Concavity in a coupling for Rydberg atoms with blockade on a bow tie

The bonds ⟨ij⟩ are 1–2, 1–3, 2–3, 3–4, 3–5, 4–5. Each atom is 0 or 1 (excited, at energy δ), and bonded atoms are never both excited. Each allowed flip has amplitude −g. Bound the lowest eigenvalue E(δ) over the whole range given, and at its midpoint the ground-state mean O of dH/dδ, which is the number of excited sites.
  (a) g = 1; −6 ≤ δ ≤ 0
  (b) g = 1; 0 ≤ δ ≤ 2
  (c) g = 1 on site 3 and 3 elsewhere; −6 ≤ δ ≤ 0
  (d) g = 3; 1 ≤ δ ≤ 7

Bounds are rounded outwards (lower ones down, upper ones up). Percentages come from the rounded numbers as printed.

(a) No off-diagonal element is positive, so by Perron–Frobenius some ground state is nonnegative and has every symmetry. Up to the site permutations (1 4 2 5) and (1 2), the amplitudes (with their weights) are ψ₁ on 00000 (1), ψ₂ on 10000 (4), ψ₃ on 00100 (1), ψ₄ on 10010 (4). The weight w counts the configurations that share an amplitude. H is symmetric for the squared norm Σ wψ², and ⟨H⟩ = Σ wψ(Hψ)/Σ wψ². On the amplitudes, H acts as
  (Hψ)₁ = −4ψ₂ − ψ₃
  (Hψ)₂ = −ψ₁ + δψ₂ − 2ψ₄
  (Hψ)₃ = −ψ₁ + δψ₃
  (Hψ)₄ = −2ψ₂ + 2δψ₄

For any positive ψ, the lowest level is a weighted average of the entry-by-entry ratios Hψ/ψ, as the overlap of ψ with that nonnegative ground state shows. So the least ratio is a lower bound (Barta). Barta's bound at the two ends:
  at δ = −6, ψ = (5, 15, 1, 47) gives Hψ = (−61, −189, −11, −594) and E ≥ −594/47 ≥ −12.64
  at δ = 0, ψ = (59, 38, 21, 26) gives Hψ = (−173, −111, −59, −76) and E ≥ −173/59 ≥ −2.94
A minimum of linear functions is concave, so in between E lies above the chord through these bounds: E ≥ −2.944 + 1.616δ, with its left end kept and its slope rounded down.

The trial state (4, 7, 1, 12) gives
  E ≤ [−116 − 784 − 4 − 672 + (196 + 1 + 1152)δ]/(16 + 196 + 1 + 576) = (−1576 + 1349δ)/789,
so −7.792 ≤ E(−3) ≤ −7.12. The midpoint's ground state is a trial state at both ends, so E(midpoint ± s) ≤ E(midpoint) ± sO. Thus (−2.94 + 7.12)/3 ≤ O ≤ (−7.12 + 12.64)/3, or 1.393 ≤ O ≤ 1.840. Numerically (uncertified) E(−3) ≈ −7.128 and O ≈ 1.723, so the range is 26% of |O|.

(b) Now
  (Hψ)₁ = −4ψ₂ − ψ₃
  (Hψ)₂ = −ψ₁ + δψ₂ − 2ψ₄
  (Hψ)₃ = −ψ₁ + δψ₃
  (Hψ)₄ = −2ψ₂ + 2δψ₄

Barta's bound at the two ends:
  at δ = 0, ψ = (59, 38, 21, 26) gives Hψ = (−173, −111, −59, −76) and E ≥ −173/59 ≥ −2.94
  at δ = 2, ψ = (32, 11, 9, 4) gives Hψ = (−53, −18, −14, −6) and E ≥ −53/32 ≥ −1.66
The chord gives E ≥ −2.94 + 0.64δ.

The trial state (13, 6, 4, 3) gives
  E ≤ [−364 − 456 − 52 − 144 + (144 + 16 + 72)δ]/(169 + 144 + 16 + 36) = (−1016 + 232δ)/365,
so −2.300 ≤ E(1) ≤ −2.14. The ends then give (−1.66 + 2.14) ≤ O ≤ (−2.14 + 2.94), or 0.480 ≤ O ≤ 0.800. Numerically E(1) ≈ −2.149 and O ≈ 0.623, so the range is 51% of |O|.

(c) Now
  (Hψ)₁ = −12ψ₂ − ψ₃
  (Hψ)₂ = −3ψ₁ + δψ₂ − 6ψ₄
  (Hψ)₃ = −ψ₁ + δψ₃
  (Hψ)₄ = −6ψ₂ + 2δψ₄

Barta's bound at the two ends:
  at δ = −6, ψ = (29, 39, 3, 53) gives Hψ = (−471, −639, −47, −870) and E ≥ −870/53 ≥ −16.42
  at δ = 0, ψ = (53, 37, 7, 26) gives Hψ = (−451, −315, −53, −222) and E ≥ −111/13 ≥ −8.54
The chord gives E ≥ −8.542 + 1.313δ, with its left end kept and its slope rounded down.

The trial state (9, 9, 1, 9) gives
  E ≤ [−981 − 2916 − 9 − 1944 + (324 + 1 + 648)δ]/(81 + 324 + 1 + 324) = (−5850 + 973δ)/730,
so −12.481 ≤ E(−3) ≤ −12.01. The ends then give (−8.54 + 12.01)/3 ≤ O ≤ (−12.01 + 16.42)/3, or 1.156 ≤ O ≤ 1.470. Numerically E(−3) ≈ −12.012 and O ≈ 1.329, so the range is 24% of |O|.

(d) Now
  (Hψ)₁ = −12ψ₂ − 3ψ₃
  (Hψ)₂ = −3ψ₁ + δψ₂ − 6ψ₄
  (Hψ)₃ = −3ψ₁ + δψ₃
  (Hψ)₄ = −6ψ₂ + 2δψ₄

Barta's bound at the two ends:
  at δ = 1, ψ = (49, 28, 17, 17) gives Hψ = (−387, −221, −130, −134) and E ≥ −387/49 ≥ −7.90
  at δ = 7, ψ = (19, 6, 5, 2) gives Hψ = (−87, −27, −22, −8) and E ≥ −87/19 ≥ −4.58
The chord gives E ≥ −8.453 + 0.553δ, with its left end kept and its slope rounded down.

The trial state (12, 5, 4, 2) gives
  E ≤ [−864 − 960 − 144 − 240 + (100 + 16 + 32)δ]/(144 + 100 + 16 + 16) = (−2208 + 148δ)/276,
so −6.241 ≤ E(4) ≤ −5.85. The ends then give (−4.58 + 5.85)/3 ≤ O ≤ (−5.85 + 7.9)/3, or 0.423 ≤ O ≤ 0.684. Numerically E(4) ≈ −5.865 and O ≈ 0.541, so the range is 48% of |O|.